Bottom of the lowest band, from local energies, in an orthorhombic lattice with space group Pban

A particle in the infinite continuum has H = −∇² + V, where

V = 2 C₁ − 2.5 C₂ + 2 C₃
C₁ = cos z
C₂ = sin x sin y
C₃ = sin 2x cos y sin z

The coordinates are the phases bᵢ·r of the cell's reciprocal basis, so ∇² = ∂x² + 1.5∂y² + 2∂z², with energies in units of ħ²b₁²/2m. Reciprocal vectors G = (h, j, l) have integer entries, and |G|² = h² + 1.5j² + 2l². Bound the least energy E₀, which is measured from V's mean.

Bounds are rounded outwards (lower ones down, upper ones up). Percentages come from the printed numbers.

Term by term V ≥ −(2×1 + 2.5×1 + 2×1) = −6.5, and subdividing the cell proves V ≥ v = −4.51. To improve on E₀ ≥ −4.51, write H = (∇ + ∇S)†·(∇ + ∇S) + ε, with S real and periodic. Here ε = V + ∇²S − |∇S|² is the local energy of exp(−S). The first term is nonnegative and annihilates exp(−S), so min ε ≤ E₀ ≤ max ε (Barta).

Build S from C₁, C₂ and C₃. Each symmetrized wave C below has −∇²C = tC, so its coefficient in ∇Cᵢ·∇Cⱼ is that in CᵢCⱼ times (tᵢ + tⱼ − t)/2.

wave | t | size at most
C₁ | 2 | 1
C₂ | 2.5 | 1
C₃ | 7.5 | 1
C₄ = cos 2x | 4 | 1
C₅ = sin x sin y cos z | 4.5 | 1
C₆ = cos 2y | 6 | 1
C₇ = cos 2z | 8 | 1
C₈ = cos x sin 2y sin z | 9 | 1
C₉ = cos 2x cos 2y | 10 | 1
C₁₀ = sin 2x cos y sin 2z | 13.5 | 1
C₁₁ = cos 2y cos 2z | 14 | 1
C₁₂ = cos 4x | 16 | 1
C₁₃ = cos 3x sin 2y sin z | 17 | 1
C₁₄ = cos 4x cos 2y | 22 | 1
C₁₅ = cos 4x cos 2z | 24 | 1
C₁₆ = cos 4x cos 2y cos 2z | 30 | 1

C₁² = 1/2 + (1/2) C₇, so |∇C₁|² = 1 − C₇
C₁C₂ = C₅, so ∇C₁·∇C₂ = 0
C₁C₃ = (1/2) C₁₀, so ∇C₁·∇C₃ = −C₁₀
C₂² = 1/4 − (1/4) C₄ − (1/4) C₆ + (1/4) C₉, so |∇C₂|² = 5/8 − (1/8) C₄ + (1/8) C₆ − (5/8) C₉
C₂C₃ = (1/4) C₈ − (1/4) C₁₃, so ∇C₂·∇C₃ = (1/8) C₈ + (7/8) C₁₃
C₃² = 1/8 + (1/8) C₆ − (1/8) C₇ − (1/8) C₁₁ − (1/8) C₁₂ − (1/8) C₁₄ + (1/8) C₁₅ + (1/8) C₁₆, so |∇C₃|² = 15/16 + (9/16) C₆ − (7/16) C₇ − (1/16) C₁₁ + (1/16) C₁₂ + (7/16) C₁₄ − (9/16) C₁₅ − (15/16) C₁₆

For S = s₁C₁ + s₂C₂ + s₃C₃, ε has mean −s₁² − 0.625 s₂² − 0.9375 s₃², and its terms include C₁ times 2 − 2 s₁, C₂ times −2.5 − 2.5 s₂ and C₃ times 2 − 7.5 s₃.

The coefficients 1, −1 and 4/15 would make ∇²S cancel V. Tuned for a term-by-term estimate, S = 0.37 C₁ − 0.66 C₂ + 0.26 C₃ gives
ε = −0.472525 + 1.26 C₁ − 0.85 C₂ + 0.05 C₃ + 0.05445 C₄ − 0.092475 C₆ + 0.166475 C₇ + 0.0429 C₈ + 0.27225 C₉ + 0.1924 C₁₀ + 0.004225 C₁₁ − 0.004225 C₁₂ + 0.3003 C₁₃ − 0.029575 C₁₄ + 0.038025 C₁₅ + 0.063375 C₁₆.
The waves add up to at most 3.421 in size, so E₀ ≥ −3.90.

Tuned for the true minimum, S = 0.54 C₁ − 0.66 C₂ + 0.18 C₃ gives
ε = −0.594225 + 0.92 C₁ − 0.85 C₂ + 0.65 C₃ + 0.05445 C₄ − 0.072675 C₆ + 0.305775 C₇ + 0.0297 C₈ + 0.27225 C₉ + 0.1944 C₁₀ + 0.002025 C₁₁ − 0.002025 C₁₂ + 0.2079 C₁₃ − 0.014175 C₁₄ + 0.018225 C₁₅ + 0.030375 C₁₆.
Subdivision proves −1.92 ≤ ε ≤ 1.8 everywhere.

Since min ε is concave in S, it can be maximized numerically, and then proved by subdivision. The listed waves join S in order of their terms' sizes in the last ε above. The shortfall is measured from the upper end of −1.3673 ≤ E₀ ≤ −1.3672, which Ritz's method and a Schur complement give in 486 fully symmetric functions (the ground state is positive, so it has that symmetry).

waves in S | rounded coefficients of C₁, C₂, C₃ | E₀ ≥ | relative shortfall | time
C₁, C₂ and C₃ | 0.55, −0.67, 0.18 | −1.92 | 40% | 0.1 s
+ C₇, C₉ | 0.67, −0.81, 0.20 | −1.70 | 24% | 0.2 s
+ C₆, C₁₀, C₁₃ | 0.70, −0.84, 0.22 | −1.63 | 19% | 0.6 s
+ C₄, C₅, C₈, C₁₁, C₁₂, C₁₄, C₁₅, C₁₆ | 0.71, −0.85, 0.23 | −1.51 | 10% | 4.1 s
+ 16 more from the previous row's ε | 0.78, −0.91, 0.25 | −1.407 | 2.9% | 1.2 s

Second-order perturbation theory gives −2²×(1/2)/2 − 2.5²×(1/4)/2.5 − 2²×(1/8)/7.5 ≈ −1.692, which is provably too low, by about 24% of |E₀|.

Scale V by λ, and compare the first row's bound and relative shortfall with those of the Schur complement on the 8 functions of least t, which lowers λV among the rest to a floor proved afresh for each λ. Barta's bounds use the unrounded coefficients.

λ | E₀ at most | floor of λV | rounded coefficients in S | Barta | Schur
0.25 | −0.103660 | −1.13 | 0.21, −0.23, 0.061 | −0.205 (98%) | −0.103704 (0.042%)
1 | −1.3672 | −4.51 | 0.55, −0.67, 0.18 | −1.92 (40%) | −1.396 (2.1%)
4 | −10.8 | −18.1 | 1.2, −1.6, 0.45 | −11.9 (10%) | −14.3 (32%)
16 | −57.0 | −72.1 | 2.6, −3.4, 0.97 | −58.5 (2.6%) | −78.4 (38%)

Barta's bound is the higher only at λ = 4 and 16.